Electron capture from Li²⁺ (n = 2) into Cl¹⁶⁺ (n = 9)

An electron in ℝ³ has H = −½Δ − 17/r_A − 3/r_B in atomic units, with A and B fixed R apart. In ξ = (r_A+r_B)/R and η = (r_B−r_A)/R, the level 9kσ of ClLi¹⁹⁺ has axial angular momentum m = 0, one node in ξ and 7 nodes in η, and 10lσ has one more in η (the names are those of the united atom). How close do their energies E come for 15 ≤ R ≤ 23?

Bounds are rounded outwards (lower ones down, upper ones up). Percentages and the tables' bounds on the gap come from the printed numbers.

A's n = 9 parabolic state with n₁ = 1, n₂ = 7 has E ≈ −289/162 − 3/R − 243/(17R²) − 972/(17R³), and B's n = 2 state with n₂ = 0 has E ≈ −9/8 − 17/R + 17/R² − 34/(3R³). To order 1/R these uncertified curves meet at 14/(427/648) = 21.2, and with all their terms at 18.5. Their combinations have 7 + 0 = 7 or 8 nodes in η.

With E = −2p²/R², 2r_Ar_B(H−E) is the sum of X = −∂(ξ²−1)∂ + p²(ξ²−1) − 20Rξ on ξ > 1 and Y = −∂(1−η²)∂ + p²(1−η²) − 14Rη on |η| < 1. Both levels use X's second eigenvalue α, with Y's eighth or ninth β. Those never coincide, so 9kσ and 10lσ can't cross. As α + β grows with p and vanishes at a level, the level is above a trial energy exactly when α + β > 0 there. On Laguerre and Legendre series, X and Y are diagonal plus a sum of squares. Dropping the squares beyond a cut gives exact floors under α and β, and zeroing the coefficients beyond it gives ceilings.
At R = 18.45478 and p = 18.45478, 9kσ has α ≤ −286.0880 and β ≤ 286.0878, so α + β ≤ −0.0002, and 10lσ has α ≥ −286.0881 and β ≥ 286.0883, so α + β ≥ 0.0002. In Y, 340.6(1−η²) − 258.4η crests at η = −0.38 with the value 389.6, 103.5 above 9kσ's β ≈ 286.1, so the electron has to tunnel from B to A.

At 18.45478, cuts at N Laguerre and L Legendre terms give:
N | L | 9kσ | 10lσ | apart by at least | time
3 | 23 | [−2.11, −1.99] | [−2.11, −1.94] | overlap | 20 ms
4 | 26 | [−2.015, −1.999] | [−2.002, −1.996] | overlap | 20 ms
4 | 29 | [−2.0016, −1.9999] | [−2.0009, −1.9998] | overlap | 30 ms
5 | 32 | [−2.000015, −2.000002] | [−2.000006, −1.999995] | overlap | 30 ms
6 | 32 | [−2.0000047, −2.0000031] | [−1.9999978, −1.9999965] | 0.0000053 | 20 ms
6 | 35 | [−2.00000343, −2.00000337] | [−1.99999678, −1.99999672] | 0.00000659 | 30 ms

From 15 to 23 the two trade places. The last column has each one's probability (uncertified) of being on B's side of the crest in Y's potential.
R | 9kσ | 10lσ | gap ≤ | on B
15 | [−2.20, −2.19] | [−2.08, −2.07] | 0.13 | >0.99, <0.01
18.4543 | [−2.000023, −2.000022] | [−2.000007, −2.000006] | 1.7×10⁻⁵ | 0.95, 0.05
18.4546 | [−2.0000099, −2.0000098] | [−2.0000013, −2.0000012] | 8.7×10⁻⁶ | 0.82, 0.18
18.45478 | [−2.000003383, −2.000003382] | [−1.999996731, −1.999996730] | 6.66×10⁻⁶ | 0.50, 0.50
18.4549 | [−2.0000002, −2.0000001] | [−1.9999927, −1.9999926] | 7.6×10⁻⁶ | 0.27, 0.73
18.4553 | [−1.999993, −1.999992] | [−1.999976, −1.999975] | 1.8×10⁻⁵ | 0.04, 0.96
23 | [−1.95, −1.94] | [−1.84, −1.83] | 0.12 | <0.01, >0.99

A table says nothing between its rows, but the product RE falls as R grows, by the virial theorem. So on a stretch [x, y] the gap is at least (y × 10lσ's floor at y − x × 9kσ's ceiling at x)/y. For instance,
on [21.9, 23], (21.9×1.95 − 23×1.84)/23 ≥ 0.0167;
on [21, 21.9], (21×1.966 − 21.9×1.868)/21.9 ≥ 0.0172;
on [20.34, 21], (20.34×1.974 − 21×1.899)/21 ≥ 0.0129;
on [18.454787, 18.454814], (18.454787×2.0000031 − 18.454814×1.9999957)/18.454814 ≥ 4.47×10⁻⁶;
on [18.45476, 18.454787], (18.45476×2.000004 − 18.454787×1.9999966)/18.454787 ≥ 4.47×10⁻⁶;
on [18.454732, 18.45476], (18.454732×2.0000049 − 18.45476×1.9999974)/18.45476 ≥ 4.46×10⁻⁶;
on [15.74, 16.46], (15.74×2.142 − 16.46×2.036)/16.46 ≥ 0.0123;
on [15, 15.74], (15×2.19 − 15.74×2.053)/15.74 ≥ 0.0340.
81 stretches prove a gap of at least 4.00×10⁻⁶, 108 stretches (4.0 s) prove 6.00×10⁻⁶, and 183 stretches (7.5 s) prove 6.55×10⁻⁶. So the least gap is in [6.55×10⁻⁶, 6.66×10⁻⁶], which fixes it to 1.7%; its top end is 0.00059% of Li²⁺'s n = 2 binding energy.

The slopes of the two series differ by 14/R² − 62.6/R³ − 138/R⁴ = 0.0298 at R = 18.5. With that, Landau–Zener theory (no bound) gives even odds of capture in one passage at the radial speed π(6.66×10⁻⁶)²/(2 ln 2 × 0.0298) = 3.4×10⁻⁹.